Temple's inequality for a Coulomb-plus-linear potential in two dimensions

(a) A particle in two dimensions has H = −∇² + V with V = r − 1/r (ħ²/2m = 1). E₀ is its lowest energy with angular momentum ℓ = 1. Enclose E₀ from the mean and variance of H in simple states, with a proved bound on the next level.
(b) As in (a), with V = r − 2/r.
(c) As in (a), with V = r − 10/r.

Bounds are rounded outwards (lower ones down, upper ones up), ρ is rounded down, and energy variances are rounded up. Gaps and percentages come from the rounded numbers as printed.

(a) Writing ψ = re^(iθ)f(r) makes f a radial function in 4 dimensions, with ∇²f = f″ + 3f′/r and weight r³.

Let E₁ be the next level in this sector. The Coulomb potential V₀ = −6/r has levels eₙ = −36/(2n + 3)². Since
  r(V − V₀ − 40/9) = r² − 40r/9 + 5 = (r − 20/9)² + 5/81 ≥ 0
min–max gives E₁ ≥ −36/25 + 40/9 = 676/225.

If E₁ ≥ ρ, then (H − E₀)(H − ρ) ≥ 0, so a state of mean energy η < ρ and variance σ² gives Temple's bounds η − σ²/(ρ − η) ≤ E₀ ≤ η. Take ρ = 3.

For f = φ = e^(−r), (H + 1)f = (r + 2/r)φ. Averaging over the normalized φ², ⟨rⁿ⁺¹⟩/⟨rⁿ⟩ = (n + 4)/2, so ⟨1/r²⟩ = 2/3, ⟨1/r⟩ = 2/3, ⟨r⟩ = 2 and ⟨r²⟩ = 5. Then
  (f, (H + 1)f) = ⟨r + 2/r⟩ = 2 + 4/3 = 10/3
  ‖(H + 1)f‖² = ⟨r² + 4 + 4/r²⟩ = 5 + 4 + 8/3 = 35/3
so η = −1 + 10/3 = 7/3 and σ² = 35/3 − (10/3)² = 5/9. Thus E₀ ≥ 7/3 − (5/9)/(3 − 7/3) = 3/2 = 1.5.

For f = (1 + 3r/2)φ with φ = e^(−3r/2), (H − 2)f = (3r²/2 − 43r/8 + 11/2 − 1/r)φ. Averaging over the normalized φ², ⟨rⁿ⁺¹⟩/⟨rⁿ⟩ = (n + 4)/3, so ⟨1/r²⟩ = 3/2, ⟨1/r⟩ = 1, ⟨r⟩ = 4/3, ⟨r²⟩ = 20/9, ⟨r³⟩ = 40/9 and ⟨r⁴⟩ = 280/27. Then
  ‖f‖² = ⟨9r²/4 + 3r + 1⟩ = 5 + 4 + 1 = 10
  (f, (H − 2)f) = ⟨9r³/4 − 105r²/16 + 23r/8 + 4 − 1/r⟩ = 10 − 175/12 + 23/6 + 4 − 1 = 9/4
  ‖(H − 2)f‖² = ⟨9r⁴/4 − 129r³/8 + 2905r²/64 − 497r/8 + 41 − 11/r + 1/r²⟩ = 70/3 − 215/3 + 14525/144 − 497/6 + 41 − 11 + 3/2 = 173/144
so η = 2 + (9/4)/10 = 89/40 and σ² = (173/144)/10 − (9/40)² < 0.0696. Thus E₀ ≥ 89/40 − 0.0696/(3 − 89/40) = 66191/31000 > 2.135.

So 2.135 ≤ E₀ ≤ 2.225, a gap of 7.4% of the kinetic energy (1.21). Numerically (uncertified) E₀ ≈ 2.2029. On the same scale the lower bounds 1.500 and 2.135 miss it by 58% and 5.6%, and the upper bounds 2.334 and 2.225 by 11% and 1.8%. Weinstein's η − σ, which is first order in σ, gives only E₀ ≥ 1.961 for the last state.

(b) The Coulomb potential V₀ = −6/r has levels eₙ = −36/(2n + 3)². Since
  r(V − V₀ − 4) = r² − 4r + 4 = (r − 2)² ≥ 0
min–max gives E₁ ≥ −36/25 + 4 = 64/25.

Take ρ = 51/20.

For f = φ = e^(−5r/4), (H + 25/16)f = (r + 7/(4r))φ. Averaging over the normalized φ², ⟨rⁿ⁺¹⟩/⟨rⁿ⟩ = 2(n + 4)/5, so ⟨1/r²⟩ = 25/24, ⟨1/r⟩ = 5/6, ⟨r⟩ = 8/5 and ⟨r²⟩ = 16/5. Then
  (f, (H + 25/16)f) = ⟨r + 7/(4r)⟩ = 8/5 + 35/24 = 367/120
  ‖(H + 25/16)f‖² = ⟨r² + 7/2 + 49/(16r²)⟩ = 16/5 + 7/2 + 1225/384 = 18989/1920
so η = −25/16 + 367/120 = 359/240 and σ² = 18989/1920 − (367/120)² < 0.537. Thus E₀ ≥ 359/240 − 0.537/(51/20 − 359/240) > 0.986.

For f = (1 + r)φ with φ = e^(−5r/3), (H − 1)f = (r² − 25r/9 + 23/9)φ. Averaging over the normalized φ², ⟨rⁿ⁺¹⟩/⟨rⁿ⟩ = 3(n + 4)/10, so ⟨r⟩ = 6/5, ⟨r²⟩ = 9/5, ⟨r³⟩ = 81/25 and ⟨r⁴⟩ = 1701/250. Then
  ‖f‖² = ⟨r² + 2r + 1⟩ = 9/5 + 12/5 + 1 = 26/5
  (f, (H − 1)f) = ⟨r³ − 16r²/9 − 2r/9 + 23/9⟩ = 81/25 − 16/5 − 4/15 + 23/9 = 524/225
  ‖(H − 1)f‖² = ⟨r⁴ − 50r³/9 + 1039r²/81 − 1150r/81 + 529/81⟩ = 1701/250 − 18 + 1039/45 − 460/27 + 529/81 = 28081/20250
so η = 1 + (524/225)/(26/5) = 847/585 and σ² = (28081/20250)/(26/5) − (262/585)² < 0.0661. Thus E₀ ≥ 847/585 − 0.0661/(51/20 − 847/585) > 1.387.

So 1.387 ≤ E₀ ≤ 1.448, a gap of 3.9% of the kinetic energy (1.58). Numerically (uncertified) E₀ ≈ 1.4335. On the same scale the lower bounds 0.986 and 1.387 miss it by 28% and 2.9%, and the upper bounds 1.496 and 1.448 by 4.0% and 0.92%. Weinstein's η − σ, which is first order in σ, gives only E₀ ≥ 1.190 for the last state.

(c) The Coulomb potential V₀ = −12/r has levels eₙ = −144/(2n + 3)². Since
  r(V − V₀ − 14/5) = r² − 14r/5 + 2 = (r − 7/5)² + 1/25 ≥ 0
min–max gives E₁ ≥ −144/25 + 14/5 = −74/25.

Take ρ = −3.

For f = φ = e^(−17r/5), (H + 289/25)f = (r + 1/(5r))φ. Averaging over the normalized φ², ⟨rⁿ⁺¹⟩/⟨rⁿ⟩ = 5(n + 4)/34, so ⟨1/r²⟩ = 578/75, ⟨1/r⟩ = 34/15, ⟨r⟩ = 10/17 and ⟨r²⟩ = 125/289. Then
  (f, (H + 289/25)f) = ⟨r + 1/(5r)⟩ = 10/17 + 34/75 = 1328/1275
  ‖(H + 289/25)f‖² = ⟨r² + 2/5 + 1/(25r²)⟩ = 125/289 + 2/5 + 578/1875 = 618167/541875
so η = −289/25 + 1328/1275 = −13411/1275 and σ² = 618167/541875 − (1328/1275)² < 0.056. Thus E₀ ≥ −13411/1275 − 0.056/(−3 + 13411/1275) > −10.5259.

So −10.5259 ≤ E₀ ≤ −10.5184, a gap of 0.064% of the kinetic energy (11.7). Numerically (uncertified) E₀ ≈ −10.52056. On the same scale the lower bound misses it by 0.046%, and the upper by 0.018%. Weinstein's η − σ, which is first order in σ, gives only E₀ ≥ −10.7551 for this state.